Frustrated array of π junctions on the honeycomb lattice with second neighbours: moment bootstrap

On the infinite honeycomb lattice with second neighbours (short bonds to first and long bonds to second neighbours), each site has a phase θ and an integer charge n = −i∂/∂θ. A site has 3 short bonds and 6 long bonds. With θ_ij = θ_i − θ_j,
H = ½ Σ n_i² + ¼ Σ_short cos θ_ij + (1/16) Σ_long cos θ_ij.
Bound the ground-state energy per site, e.

Bounds and proved ranges are rounded outwards (lower ends down, upper ends up). Gaps come from the rounded bounds.

A first lower bound is an uncertainty relation. Let C + iS = −¼ Σ_short exp i(θ − θ_j) − (1/16) Σ_long exp i(θ − θ_j) around a site, so that C² + S² ≤ 81/64. For A = n − i(1/2)S, A†A ≥ 0 reads n² ≥ ½C − ¼S². A site's energy is at least ½n² − ½C ≥ (1/8)C² − ¼C − 81/512, so e ≥ −145/512.

Trial states give the upper bounds 0 from mean-field theory, which has n = 0; −0.0209 from a product of clusters of 4 sites.

The bootstrap works with the moments of a large periodic lattice's ground state, which stays a ground state when averaged over the space group, complex conjugation, the global phase and (θ, n) → (−θ, −n). Let 1 be a neighbour of site 0 across a short bond and 2 be a neighbour across a long bond, with a prime for another such neighbour, and average over the choices. Products are Weyl-ordered. Then
e = ½⟨n²⟩ + (3/8)⟨cos(θ₀ − θ₁)⟩ + (3/16)⟨cos(θ₀ − θ₂)⟩.
Minimizing this under constraints that the ground state obeys gives a lower bound. For any operators O, the matrix ⟨O†O′⟩ is positive (positivity), and ⟨[H, O]⟩ = 0 (stationarity). As no O can lower the energy, the matrix G(O, O′) = ½⟨O†[H, O′] + O′†[H, O]⟩ is positive too (stability). For example,
⟨[H, n₀ exp i(θ₀ − θ₁)]⟩ = 1/8 + ¼⟨cos(θ₁ − θ₁′)⟩ + (3/16)⟨cos(θ₁ − θ₂)⟩ − ⟨n₀n₁ cos(θ₀ − θ₁)⟩ + ⟨n₀² cos(θ₀ − θ₁)⟩ − (1/8)⟨cos(2θ₀ − 2θ₁)⟩ − ¼⟨cos(2θ₀ − θ₁ − θ₁′)⟩ − (3/16)⟨cos(2θ₀ − θ₁ − θ₂)⟩ = 0
⟨[H, n₀ exp i(θ₀ − θ₂)]⟩ = 1/32 + (3/8)⟨cos(θ₁ − θ₂)⟩ + (5/32)⟨cos(θ₂ − θ₂′)⟩ − ⟨n₀n₂ cos(θ₀ − θ₂)⟩ + ⟨n₀² cos(θ₀ − θ₂)⟩ − (1/32)⟨cos(2θ₀ − 2θ₂)⟩ − (3/8)⟨cos(2θ₀ − θ₁ − θ₂)⟩ − (5/32)⟨cos(2θ₀ − θ₂ − θ₂′)⟩ = 0
G(n, n) = −(3/8)⟨cos(θ₀ − θ₁)⟩ − (3/16)⟨cos(θ₀ − θ₂)⟩
G(exp(iθ), exp(iθ)) = 1/2
G(n exp(iθ), n exp(iθ)) = 1/8 + (3/2)⟨n²⟩ − (3/8)⟨cos(θ₀ − θ₁)⟩ − (3/16)⟨cos(θ₀ − θ₂)⟩
G(exp(iθ), n exp(iθ)) = 1/4 + ⟨n²⟩

The first rung is positivity for the operators 1, n₀, and n_j and exp ±iθ_0j for the 9 neighbours j of site 0. Later rungs add stationarity and stability, which grow with the moments in use, and these groups of operators (not counting any that the first rung has):
phases (10 operators): exp iθ within one step
doubles (18 operators): exp 2iθ_ij on bonds at site 0
kicks (56 operators): exp iθ_i times 1, n_i, n_j or exp iθ_ij on the same bonds
currents (36 operators): n_i exp ±iθ_ij there
Each dual certificate is checked in interval arithmetic. Its residual is controlled by a priori bounds from ⟨n²⟩ ≤ 1.2, which holds because e is at most the energy of n = 0.

Each row keeps the earlier constraints. Where there was a choice, the first column shows the gap that each candidate would leave, and the best was taken. Gaps to −0.0209 are relative to the best trial state's gain over the state n = 0, which is 0.0209.
gap if added | added | moments | largest matrix | e ≥ | gap | seconds (other candidates excluded)
– | first rung | 23 | 29 | −0.0783 | 275% | 0.02
phases 275%, doubles 274%, kicks 146%, currents 148%, stationarity 275%, stability 275% | kicks | 90 | 56 | −0.0515 | 146% | 0.09
phases 146%, doubles 146%, currents 146%, stationarity 144%, stability 146% | stationarity | 90 | 56 | −0.0509 | 144% | 0.09
phases 144%, doubles 144%, currents 143%, stability 141% | stability | 573 | 56 | −0.0503 | 141% | 1
phases 141%, doubles 140%, currents 129% | currents | 573 | 65 | −0.0478 | 129% | 2
phases 129%, doubles 126% | doubles | 819 | 83 | −0.0473 | 126% | 4
– | phases | 819 | 83 | −0.0473 | 126% | 5
The last rung has 88 stationarity equations. Its gap is 141% without stability, 140% without currents, 133% without stationarity, 129% without doubles, 128% without kicks and still 126% without phases.

Some optimal moments of the first and last rungs follow. They are uncertified, and quantities at an optimum use their unrounded values. Extremizing a moment on the last rung, with the energy held below the best trial state's, proves a range for it. A dash marks a first-rung moment that isn't in e, or a range that wasn't calculated.
moment | first rung | last rung | proved range
⟨n²⟩ | 0.07 | 0.08 | 0.04 to 0.19
⟨cos(θ₀ − θ₁)⟩ | −0.22 | −0.21 | −0.35 to −0.08
⟨cos(θ₀ − θ₂)⟩ | −0.16 | −0.05 | −0.17 to 0.20
⟨n₀n₁⟩ | – | −0.025 | –
⟨cos(2θ₀ − 2θ₁)⟩ | – | 0.030 | –
At the last optimum, G(exp(iθ), n exp(iθ))² ≤ G(exp(iθ), exp(iθ)) G(n exp(iθ), n exp(iθ)) reads 0.332² ≤ 0.500 × 0.335. In all, −0.0473 ≤ e ≤ −0.0209. Fitted to the last rung's moments, the operator A ≈ n₀ + 0.24i Σ_short sin θ_0j + 0.056i Σ_long sin θ_0j + 0.024i Σ_short sin 2θ_0j + 0.0066i Σ_long sin 2θ_0j has ⟨A†A⟩ = 0.000027 before rounding, against 0.082 for its first term alone, so its square is a nearly tight constraint.

With kicks, stationarity, stability, currents and doubles added, at other Josephson couplings:
factor | e ≥ | trial state's e | ⟨n²⟩
1/4 | −0.0032 | −0.0014 | 0.0052 to 0.0129
1/2 | −0.0126 | −0.0056 | 0.016 to 0.057
2 | −0.156 | −0.078 | 0.08 to 0.44
4 | −0.44 | −0.30 | 0.18 to 0.66